Is the CCSD density matrix that of any state? Methylenephosphorane (H₃PCH₂) with P–H1 at 2.8 Å, (6e, 6o)

The model geometry is Cs, with these bond lengths in Å: C–P 1.67; P–H1, P–H2 1.41; P–H3 1.45; C–H4, C–H5 1.09. Angles: H3–P–C 130°, H1–P–C 113°, H4–C–P 118°. Dihedrals: H3–P–C–H4 76°, H1–P–C–H4 −45°, H2–P–C–H4 −163°. From there P–H1 is set to 2.8 Å, the pieces moving rigidly. H is the Coulomb Hamiltonian of 6 electrons in the 6 natural orbitals of a singlet CASSCF/cc-pVDZ solution, with 10 inner orbitals kept full. This finite model is defined by its integrals in double precision, and its lower bounds say nothing about the continuum.

Orbitals (main atomic weights):
1: σ(C–H4); C 2p 32%, H4 1s 30%, C 2s 12%
2: σ(P–H2); H2 1s 40%, P 3p 30%
3: nonbonding; H1 1s 50%, C 2p 41%
4: σ*(P–H1); H1 1s 46%, C 2p 35%
5: σ*(P–H2); H2 1s 35%, P 3p 21%, H4 1s 18%
6: σ*(C–H4); H4 1s 37%, C 2p 24%, H2 1s 11%

The determinant Φ with occupations |222000⟩ lies at −381.1952 hartree. E is H's lowest singlet eigenvalue, in millihartree (mEh) from there, and −E will be called the correlation energy. Which positivity conditions do the CCSD moments break, and does that take the CCSD energy below E?

Energy bounds are rounded outwards (lower ones down, upper ones up), and the Hartree–Fock, MP2, CCSD and CCSD(T) energies towards E. The bounds' gaps, and the percentages that follow, come from the printed numbers.

⟨H⟩ is linear in the one- and two-electron density matrices (the moments), so its minimum under conditions that every state obeys is a lower bound, here certified in interval arithmetic. The minimizing moments are called the optimum. With annihilators a, occupations n = a†a and their total N, ⟨B†B⟩ ≥ 0 for any linear combination B of monomials aa (D), a†a† (Q) or a†a (G). For aaa (T1) or a†aa (T2), the three-electron terms cancel in ⟨B†B + BB†⟩ ≥ 0. The moments are spin-invariant, and obey the sum rules ⟨X(N − 6)⟩ = ⟨XS_z⟩ = 0 for X = 1 or a†a.

Full CI (175 singlet functions) gives a state Ψ with the leading weights |222000⟩ 0.648, |220200⟩ 0.332, |202020⟩ 0.0032, |112011⟩ 0.0032, |022002⟩ 0.0017, |200220⟩ 0.0017. Ψ proves E ≤ −165.710 and is numerically exact, so a lower bound's gap to that is its own slack. MP2, CCSD (iterated from the CISD amplitudes) and CCSD(T) are floating-point values for the same H, on the restricted Hartree–Fock solution that Φ relaxes to. Its HOMO–LUMO gap is 0.22 hartree. In mEh from Φ, it lies at −0.415, MP2 at −104.189, CCSD at −165.596 and CCSD(T) at −165.700.

The CCSD moments are symmetrized matrix elements between its left (Λ) and right states. They obey the sum rules and give its energy, but since the two states differ, squares need not be positive. Like the optima, they are uncertified. In this selection, n with no arrow counts both spins, and S is an orbital's spin.
rounded mean of | Ψ | CCSD | DQG+T1+T2 | DQG
n₁ | 1.983 | 1.983 | 1.983 | 1.981
n₂ | 1.979 | 1.979 | 1.979 | 1.979
n₃ | 1.321 | 1.320 | 1.321 | 1.329
n₄ | 0.679 | 0.679 | 0.679 | 0.671
n₅ | 0.021 | 0.021 | 0.021 | 0.022
n₆ | 0.017 | 0.017 | 0.017 | 0.018
a†₄↑a†₄↓a₃↓a₃↑ | −0.473 | −0.473 | −0.473 | −0.472
a†₅↑a†₅↓a₂↓a₂↑ | −0.070 | −0.069 | −0.070 | −0.071
a†₆↑a†₆↓a₁↓a₁↑ | −0.051 | −0.051 | −0.051 | −0.056
S₅·S₆ | −0.005 | −0.005 | −0.005 | −0.003
S₁·S₂ | −0.005 | −0.005 | −0.005 | −0.003

An eigenvalue is the least value of a condition's mean square over B with coefficients of norm 1. For the CCSD moments:
condition | eigenvalue | its operator B
D | −0.00015 | 0.49 a₄↓a₄↑ + 0.39 a₅↓a₄↑ − 0.39 a₅↑a₄↓ + 0.35 a₃↓a₃↑ + 0.31 a₆↓a₅↑ + …
Q | −0.00019 | 0.51 a†₂↑a†₃↓ − 0.51 a†₂↓a†₃↑ + 0.43 a†₃↑a†₃↓ + 0.37 a†₂↑a†₂↓ + 0.31 a†₄↑a†₄↓ + …
G | −0.00059 | 0.52 a†₁↑a₆↓ + 0.50 a†₃↑a₄↓ − 0.44 a†₁↑a₅↓ + 0.39 a†₂↑a₆↓ − 0.34 a†₄↑a₃↓ + …
T1 | −0.00013 | 0.52 a₆↑a₄↓a₃↑ − 0.48 a₆↓a₄↑a₃↑ + 0.34 a₅↓a₄↑a₃↑ + 0.33 a₄↓a₄↑a₁↑ − 0.31 a₅↑a₄↓a₃↑ + …
T2 | −0.0034 | 0.59 a†₃↓a₄↓a₄↑ − 0.46 n₄↑a₃↑ − 0.46 n₄↓a₃↑ + 0.33 n₃↓a₃↑ − 0.17 n₅↓a₃↑ + …

CCSD violates D, for example on orbitals 3 [nonbonding] and 4 [σ*(P–H1)]. Take B₁ = a₃↓a₃↑ and B₂ = a₄↓a₄↑.
rounded mean of | Ψ | CCSD
B₁†B₁ = n₃↑n₃↓ | 0.659864 | 0.659452
B₂†B₂ = n₄↑n₄↓ | 0.338719 | 0.338973
B₁†B₂ = a†₃↑a†₃↓a₄↓a₄↑ | −0.472707 | −0.472823
In the last column the cross term's size exceeds the Cauchy–Schwarz limit √(0.659452×0.338973) = 0.472796. For B = 5B₁ + 7B₂, ⟨B†B⟩ = 25×0.659452 + 49×0.338973 − 70×0.472823 = −0.001633, against 0.004341 in Ψ.

CCSD violates T2, for example on orbitals 2 [σ(P–H2)], 3 [nonbonding] and 4 [σ*(P–H1)]. Take B₁ = a†₄↓a₃↓a₃↑, B₂ = n₂↑a₄↑ and B₃ = n₄↓a₄↑, with {B₁†, B₂} = 0 (braces are anticommutators).
rounded mean of | Ψ | CCSD
{B₁†, B₁} = n₃↑n₃↓(1−n₄↓) + (1−n₃↑)(1−n₃↓)n₄↓ = n₄↓ + n₃↑n₃↓ − n₃↑n₄↓ − n₃↓n₄↓ | 0.99851 | 0.99839
{B₂†, B₂} = n₂↑n₄↑ + n₂↑(1−n₄↑) | 0.98945 | 0.98951
{B₃†, B₃} = n₄↑n₄↓ + (1−n₄↑)n₄↓ | 0.33942 | 0.33975
{B₁†, B₃} = a†₃↑a†₃↓a₄↓a†₄↓a₄↓a₄↑ = a†₃↑a†₃↓a₄↓a₄↑ | −0.47271 | −0.47282
{B₂†, B₃} = n₂↑n₄↑n₄↓ + n₂↑(1−n₄↑)n₄↓ = n₂↑n₄↓ | 0.33579 | 0.33968
For B = 7B₁ − 5B₂ + 15B₃, the last column gives ⟨B†B + BB†⟩ = 49×0.99839 + 25×0.98951 + 225×0.33975 − 210×0.47282 − 150×0.33968 = −0.14159, against 0.39514 in Ψ.

The lower bounds L are:
conditions | L | gap over −E | seconds
DQ | −226.649 | 37% | 0.2
DQG | −167.562 | 1.1% | 0.3
DQG+T1 | −165.874 | 0.099% | 0.5
DQG+T1+T2 | −165.722 | 0.0072% | 3.0
Each comes with an identity ⟨H⟩ − L = a sum of squares, which holds for any moments that obey the sum rules. Split by condition, the certificates found give, in mEh:
certificate | moments | D | Q | G | T1 | T2 | rounding | ⟨H⟩ − L
DQ | Ψ | 31.027 | 29.912 | – | – | – | 0.000 | 60.939
DQ | CCSD | 30.946 | 30.108 | – | – | – | −0.001 | 61.053
DQG | Ψ | 0.380 | 0.291 | 1.180 | – | – | 0.001 | 1.852
DQG | CCSD | 0.380 | 0.206 | 1.380 | – | – | 0.000 | 1.966
DQG+T1 | Ψ | 0.006 | 0.007 | 0.043 | 0.107 | – | 0.001 | 0.164
DQG+T1 | CCSD | −0.006 | −0.012 | 0.163 | 0.133 | – | 0.000 | 0.278
DQG+T1+T2 | Ψ | 0.000 | 0.000 | 0.003 | 0.000 | 0.006 | 0.003 | 0.012
DQG+T1+T2 | CCSD | −0.001 | 0.005 | 0.048 | 0.008 | 0.065 | 0.001 | 0.126

CCSD is at least 0.114 mEh above E (about 0.069% of −E), although no state has its moments. CCSD(T) is at least 0.010 mEh above E (about 0.0060% of −E). MP2 is at least 61.521 mEh above E (about 37% of −E).